Spectral gap of a quantum graph with twelve vertices and 14 wires

The wires are AB, AC, AH, BD, BJ, CD, CF, DE, FG, FH, GI, GK, HI, IL of length 1. The Hamiltonian is −d²/dx², with ψ continuous and outgoing slopes that add up to zero at each vertex, so λ₁ = 0. Bound the gap λ₂. How far does it fall when a wire is cut at its midpoint?

Bounds are rounded outwards (lower ones down, upper ones up). Percentages and ratios come from the printed bounds.

Cutting BJ, DE, GK or IL disconnects the graph, so rearrangement compares it only with an interval of the same length 14 (Nicaise): λ₂ ≥ π²/196 ≥ 0.0503.

From above, take ψ linear on each wire, with A = 2, B = 5, C = 2, D = 5, E = 6, F = −2, G = −5, H = −2, I = −5, J = 6, K = −6, L = −6.

wire | ℓ | ∫ψ′² | ∫ψ | ∫ψ²
AB | 1 | 9 | 7/2 | 13
AC | 1 | 0 | 2 | 4
AH | 1 | 16 | 0 | 4/3
BD | 1 | 0 | 5 | 25
BJ | 1 | 1 | 11/2 | 91/3
CD | 1 | 9 | 7/2 | 13
CF | 1 | 16 | 0 | 4/3
DE | 1 | 1 | 11/2 | 91/3
FG | 1 | 9 | −7/2 | 13
FH | 1 | 0 | −2 | 4
GI | 1 | 0 | −5 | 25
GK | 1 | 1 | −11/2 | 91/3
HI | 1 | 9 | −7/2 | 13
IL | 1 | 1 | −11/2 | 91/3
all | 14 | 72 | 0 | 234

Its mean is zero, so λ₂ ≤ 72/234 = 4/13 ≤ 0.3077.

On all such functions, ∫ψ′² − 0.3∫ψ² has the diagonal (2.7, 2.7, 2.7, 2.7, 0.9, 2.7, 2.7, 2.7, 2.7, 0.9, 0.9, 0.9) and the off-diagonals −1.05 for ℓ = 1. Of its pivots 2.70, 2.29, 2.22, 1.53, 0.179, 1.08, 1.68, −5.51, 3.06, 0.989, 0.301, 0.046, one is negative, so these functions' gap exceeds 0.3. The rest of a general ψ vanishes at the vertices, adds its energy without a cross term, and costs at least π². By Cauchy–Schwarz, 1/λ₂ ≤ 1/0.3 + 1/π², so λ₂ ≥ 0.2911. Dividing the wires into equal elements, the same two arguments give:

length | nodes | lower | upper | width/upper | time
1 | 12 | 0.2979 | 0.3073 | 3.1% | 2 ms
1/2 | 26 | 0.2992 | 0.3016 | 0.80% | 3 ms
1/4 | 54 | 0.29960 | 0.30018 | 0.19% | 5 ms
1/8 | 110 | 0.29968 | 0.29983 | 0.050% | 10 ms

On a wire of length ℓ, a solution of energy k² is fixed by its end values, which allows an exact count. The number of levels below k² is Σ⌊kℓ/π⌋ plus the number of negative Gaussian pivots of the vertex matrix with diagonal Σ cot kℓ and off-diagonals −1/sin kℓ.

Here every kℓ is below π, so only the pivots count.

k | pivots, A to L | count
0.54745 | 4.92, 4.17, 4.04, 2.76, 0.305, 1.74, 2.80, −14.6, 5.34, 1.75, 0.525, 9.9×10⁻⁵ | 1
0.54746 | 4.92, 4.17, 4.04, 2.76, 0.305, 1.74, 2.80, −14.6, 5.34, 1.75, 0.525, −4.2×10⁻⁵ | 2

The count alone gives 0.299701 ≤ λ₂ ≤ 0.299713, and its lower bound is 6.0 times the first one.

A cut only removes a constraint, so it cannot raise λ₂. The same count is repeated for each wire that lies on a loop.

cut | trial ψ at its vertices | new λ₂ ≥ | new λ₂ ≤ | change of midpoint
AH | 2, −2 | 0.15869 | 0.15870 | −47%
CF | 2, −2 | 0.15869 | 0.15870 | −47%
AB | 2, 5 | 0.17672 | 0.17673 | −41%
CD | 2, 5 | 0.17672 | 0.17673 | −41%
FG | −2, −5 | 0.17672 | 0.17673 | −41%
HI | −2, −5 | 0.17672 | 0.17673 | −41%
AC | 2, 2 | 0.29970 | 0.29971 | unresolved
BD | 5, 5 | 0.29970 | 0.29971 | unresolved
FH | −2, −2 | 0.29970 | 0.29971 | unresolved
GI | −5, −5 | 0.29970 | 0.29971 | unresolved

Among these, the largest fall is 47%, for AH or CF.